Lowest energy at 3/2 flux quanta per cell in a rectangular lattice with plane group pm

A spinless charge in the infinite plane has H = (−i∇ − A)² + V, with

V = −0.05 C₁ − 0.05 C₂ − 0.05 C₃
C₁ = cos y
C₂ = sin y
C₃ = cos x cos y

The coordinates are the phases bᵢ·r of the cell's reciprocal basis, so ∇² = ∂x² + 1.5∂y², with energies in units of ħ²b₁²/2m. Reciprocal vectors G = (h, j) have integer entries, and |G|² = h² + 1.5j². Lengths are in units of 1/b₁. The field B = curl A is uniform, and B times the cell's area is 2π × 3/2. Bound the bottom E₀ of the spectrum.

Bounds are rounded outwards (lower ones down, upper ones up) unless marked ≈, and the factors exp(−X/2) and √(1 − exp(−X)) below are rounded up. Percentages come from the printed numbers.

The cell's area is 4π²/√1.5, so B ≈ 0.2923863005, and without V the Landau levels are (2n + 1)B. Term by term V ≥ −(0.05×1 + 0.05×1 + 0.05×1) = −0.15, and subdividing the cell proves V ≥ v = −0.112. Hence E₀ ≥ B + v ≥ 0.1803. By the diamagnetic inequality, E₀ is also at least its value with no field, which plane waves put above −0.0020. To mix the two, let K = (−i∇ − A)² ≥ B and write H = 0.9K + (0.1K + V). The bracket is at least the bottom of −0.1∇² + V, which plane waves put above −0.0183. So E₀ ≥ 0.9B − 0.0183 ≥ 0.2448, better than either.

Let P project on the lowest Landau level. It turns a wave exp(iG·r) into exp(−X/2) times a unitary, with X = |G|²/2B. These are the waves of V and V²:

wave | G² | sum of coefficients' sizes ≤ | X | exp(−X/2) ≤
C₁ | 1.5 | 1 | 2.565 | 0.278
C₂ | 1.5 | 1 | 2.565 | 0.278
C₃ | 2.5 | 1 | 4.28 | 0.118
C₄ = cos x | 1 | 1 | 1.71 | 0.426
C₅ = cos 2x | 4 | 1 | 6.84 | 0.033
C₆ = cos 2y | 6 | 1 | 10.3 | 0.006
C₇ = sin 2y | 6 | 1 | 10.3 | 0.006
C₈ = cos x cos 2y | 7 | 1 | 12.0 | 0.003
C₉ = cos x sin 2y | 7 | 1 | 12.0 | 0.003
C₁₀ = cos 2x cos 2y | 10 | 1 | 17.1 | 0.001

So ‖PVP‖ ≤ 0.05×0.278 + 0.05×0.278 + 0.05×0.118 = 0.0337. Each wave leaks out of the level with amplitude √(1 − exp(−X)), so the squared coupling to higher levels is at most (0.05×0.961 + 0.05×0.961 + 0.05×0.994)² ≤ 0.02126. It's also at most ‖PV²P‖, and
V² = 0.003125 + 0.0025 C₄ + 0.000625 C₅ + 0.000625 C₆ + 0.0025 C₇ + 0.0025 C₈ + 0.0025 C₉ + 0.000625 C₁₀
makes that at most 0.003125 + 0.0025×0.426 + 0.000625×0.033 + 0.000625×0.006 + 0.0025×0.006 + 0.0025×0.003 + 0.0025×0.003 + 0.000625×0.001 ≤ 0.00425. The two blocks of H are at least B − 0.0337 ≥ 0.25868 and 3B + v ≥ 0.76515. The 2×2 matrix with that diagonal and squared coupling 0.00425 gives E₀ ≥ 0.2504, the best so far. From above, the level's Gaussian state damps each wave by exp(−X). Centred at (0, 1/6)π, where C₁ ≈ 0.87, C₂ ≈ 0.50 and C₃ ≈ 0.87, it gives E₀ ≤ 0.2866.

The unitaries for (1, 0) and (0, 1) commute up to exp(±2πi × 2/3), so they reduce to 3×3 clock and shift matrices, times phases exp(iθ₁) and exp(iθ₂). Now let P keep N levels. At each θ, Ritz's method gives an upper bound. Any E < (2N + 1)B + v is a lower one if no eigenvalue falls below it on subtracting [PV²P − (PVP)²]/[(2N + 1)B + v − E] (Schur). The best state's energy is stationary in θ, so a grid of half-spacing δ misses it by at most ½Σ|V(G)|(|h| + |j|)²δ² ≈ 0.135δ², an allowance that the lower bounds include.

N | (2N + 1)B + v | E₀ ≥ | E₀ ≤ | width/(B − E₀) | allowance for θ | time
1 | 0.77 | 0.2669 | 0.2725 | 26% | 5.1×10⁻⁵ | 0.4 s
2 | 1.35 | 0.2699 | 0.2725 | 12% | 5.1×10⁻⁵ | 0.4 s
4 | 2.52 | 0.27070 | 0.27128 | 2.7% | 5.7×10⁻⁶ | 1.3 s
8 | 4.86 | 0.270797 | 0.270821 | 0.11% | 5.7×10⁻⁶ | 1.8 s
20 | 11.88 | 0.2707989 | 0.2708046 | 0.026% | 5.7×10⁻⁶ | 5.7 s

So 0.2707989 ≤ E₀ ≤ 0.2708046, and the lattice lowers the energy by between 0.0215817 and 0.0215875. The lowest level's upper bound alone finds 92% of the proved 0.0215817. At other fields:

flux quanta | B | E₀ | B − E₀
0 | 0 | [−0.0020, −0.0019] | [0.0019, 0.0020]
1 | 0.19492 | [0.1812, 0.1814] | [0.0135, 0.0138]
3/2 | 0.2923863005 | [0.2707989, 0.2708046] | [0.0215817, 0.0215875]
4 | 0.779697 | [0.7324, 0.7326] | [0.0470, 0.0473]